Certifying the spin gap of a C₁₀H₁₀ non-Kekulé diradical with one square in the Hubbard model

The molecule is C₁₀H₁₀, with the SMILES [CH2]C([CH2])=C1C=CC1=CC=C. Its 10 carbons, numbered in that order, have one π orbital each, and the 10 bonds are 1–2–3, 4–5–…–10, 2–4 and 4–7. The Hamiltonian is H = −t Σ hᵢⱼ + U Σ nᵢ↑nᵢ↓, where hᵢⱼ = Σσ (c†ᵢσ cⱼσ + h.c.) hops along a bond. Here t = 1 and U = 3, so energies are in units of t.

For 10 π electrons in this finite lattice model, E(S) is the lowest energy with total spin S. Which spin lies lowest, and by how much?

Bounds are rounded outwards (lower ones down, upper ones up). Gaps and ratios come from the rounded numbers.

The Hückel levels are ±2.3495, ±1.5992, ±1.3099, ±0.4543 and 0 (twice), so 10 free electrons leave an open shell, with two in the two orbitals at 0. That level is spanned by |1⟩ − |3⟩ and |1⟩ − |4⟩ + |6⟩. Atoms 1, 3, 4, 6, 8 and 10 form one sublattice, against four in the other, so Lieb's theorem gives S = 1, but not the size of the gap. The table has the first four of the six possible spins.

S | multiplets | free electrons | E(S) ≤ (Lanczos vector)
0 | 19,404 | −11.43 | −6.170
1 | 29,700 | −11.43 | −6.363
2 | 12,375 | −10.52 | −5.833
3 | 1,925 | −7.90 | −4.373

The trial states suggest Δ = E(0) − E(1) ≈ 0.193, but a positive lower bound on Δ needs a lower bound on E(0) above −6.363. We minimize ⟨H⟩ over moments for which ⟨A†B⟩ is a positive semidefinite matrix, and verify the dual solution in interval arithmetic. The sector enters as ⟨A†Z⟩ = 0 for Z = Σnᵢ − 10 and the total Sᶻ − S and S⁺, which annihilate a multiplet's top state. Moments are averaged over particle–hole conjugation and the symmetry (1↔3). Rung 0 draws A and B from 1, cᵢσ, nᵢ, nᵢ↑nᵢ↓, cᵢ↑cᵢ↓ and the spins Sᵢ, and each later rung adds a family, all together with adjoints, spin-rotated images and i ↔ j.

rung | added | moments | seconds | E(0) ≥ | E(1) ≥ | Δ ≥ | Δ ≤
0 | – | 177 and 313 | 0.3 | −11.426 | −11.426 | −5.063 | 5.256
1 | nᵢ↓cᵢ↑ on the 10 atoms | 230 and 423 | 0.4 | −7.238 | −7.007 | −0.875 | 0.837
2 | Sᶻᵢcⱼ↑ + S⁻ᵢcⱼ↓ on the 10 bonds | 420 and 838 | 1.2 | −6.657 | −6.593 | −0.294 | 0.423
3 | Sᶻᵢcₖ↑ + S⁻ᵢcₖ↓ on the 11 pairs i, k two bonds apart | 759 and 1561 | 4.6 | −6.496 | −6.503 | −0.133 | 0.333
4 | c†ᵢσ cⱼσ′ and cᵢσ cⱼσ′ on the 10 bonds | 968 and 2028 | 8.5 | −6.489 | −6.499 | −0.126 | 0.329
5 | nᵢcⱼ↑ on the 10 bonds | 1338 and 2814 | 20 | −6.478 | −6.487 | −0.115 | 0.317
6 | c†ⱼ↓cᵢ↑cᵢ↓ on the 10 bonds | 1808 and 3798 | 41 | −6.442 | −6.457 | −0.079 | 0.287

No rung proves Δ > 0: the last leaves 0.272 between the bounds on E(0), which is 1.4 times the expected gap. The differences of each rung's two lower bounds, −0.231, −0.064, 0.007, 0.010, 0.009 and 0.015 from rung 1 on, are only estimates, and rungs 1 and 2 have the sign opposite to the trial states'.

Fixing Sᶻ = 0 alone could never prove this order, since the triplet has such a component too. At rung 4 the bound with no condition on the spin is −6.538, against −6.489 for S = 0.

Some uncertified moments at rung 6, beside the symmetry-averaged trial states', are:

moment | S = 0, optimum | S = 0, trial | S = 1, optimum | S = 1, trial
⟨Sᶻ₁⟩ | 0.000 | 0.000 | 0.340 | 0.354
⟨Sᶻ₂⟩ | 0.000 | 0.000 | −0.110 | −0.126
⟨Sᶻ₄⟩ | 0.000 | 0.000 | 0.208 | 0.249
⟨Sᶻ₅⟩ | 0.000 | 0.000 | −0.065 | −0.114
⟨Sᶻ₆⟩ | 0.000 | 0.000 | 0.206 | 0.241
⟨Sᶻ₇⟩ | 0.000 | 0.000 | −0.044 | −0.070
⟨Sᶻ₈⟩ | 0.000 | 0.000 | 0.072 | 0.081
⟨Sᶻ₉⟩ | 0.000 | 0.000 | −0.026 | −0.034
⟨h₁₂⟩ | 1.034 | 1.153 | 1.042 | 1.053
⟨h₂₄⟩ | 0.866 | 0.451 | 0.858 | 0.835
⟨h₄₅⟩ | 0.924 | 1.083 | 0.890 | 0.886
⟨h₄₇⟩ | 0.703 | 0.689 | 0.681 | 0.653
⟨h₅₆⟩ | 1.000 | 0.851 | 1.068 | 1.108
⟨h₆₇⟩ | 0.765 | 0.719 | 0.750 | 0.708
⟨h₇₈⟩ | 1.182 | 1.203 | 1.226 | 1.274
⟨h₈₉⟩ | 0.949 | 0.878 | 0.904 | 0.839
electrons per orbital at −1.3099 | 1.841 | 1.809 | 1.837 | 1.830
electrons per orbital at −0.4543 | 1.603 | 1.603 | 1.624 | 1.671
electrons per orbital at 0.0000 | 1.000 | 1.000 | 1.000 | 1.000
electrons per orbital at 0.4543 | 0.397 | 0.397 | 0.376 | 0.329

For other values of U the first rungs give these lower bounds on Δ.

U | E(1) ≤ | E(0) ≤ | difference | rung 1 | rung 2 | rung 3 | rung 4
1 | −9.370 | −9.228 | 0.142 | −0.298 | −0.088 | −0.018 | −0.010
2 | −7.688 | −7.491 | 0.197 | −0.623 | −0.202 | −0.081 | −0.073
4 | −5.348 | −5.188 | 0.160 | −1.024 | −0.346 | −0.157 | −0.152
8 | −3.131 | −3.061 | 0.070 | −1.045 | −0.324 | −0.118 | −0.115
16 | −1.656 | −1.625 | 0.031 | −0.708 | −0.193 | −0.046 | −0.044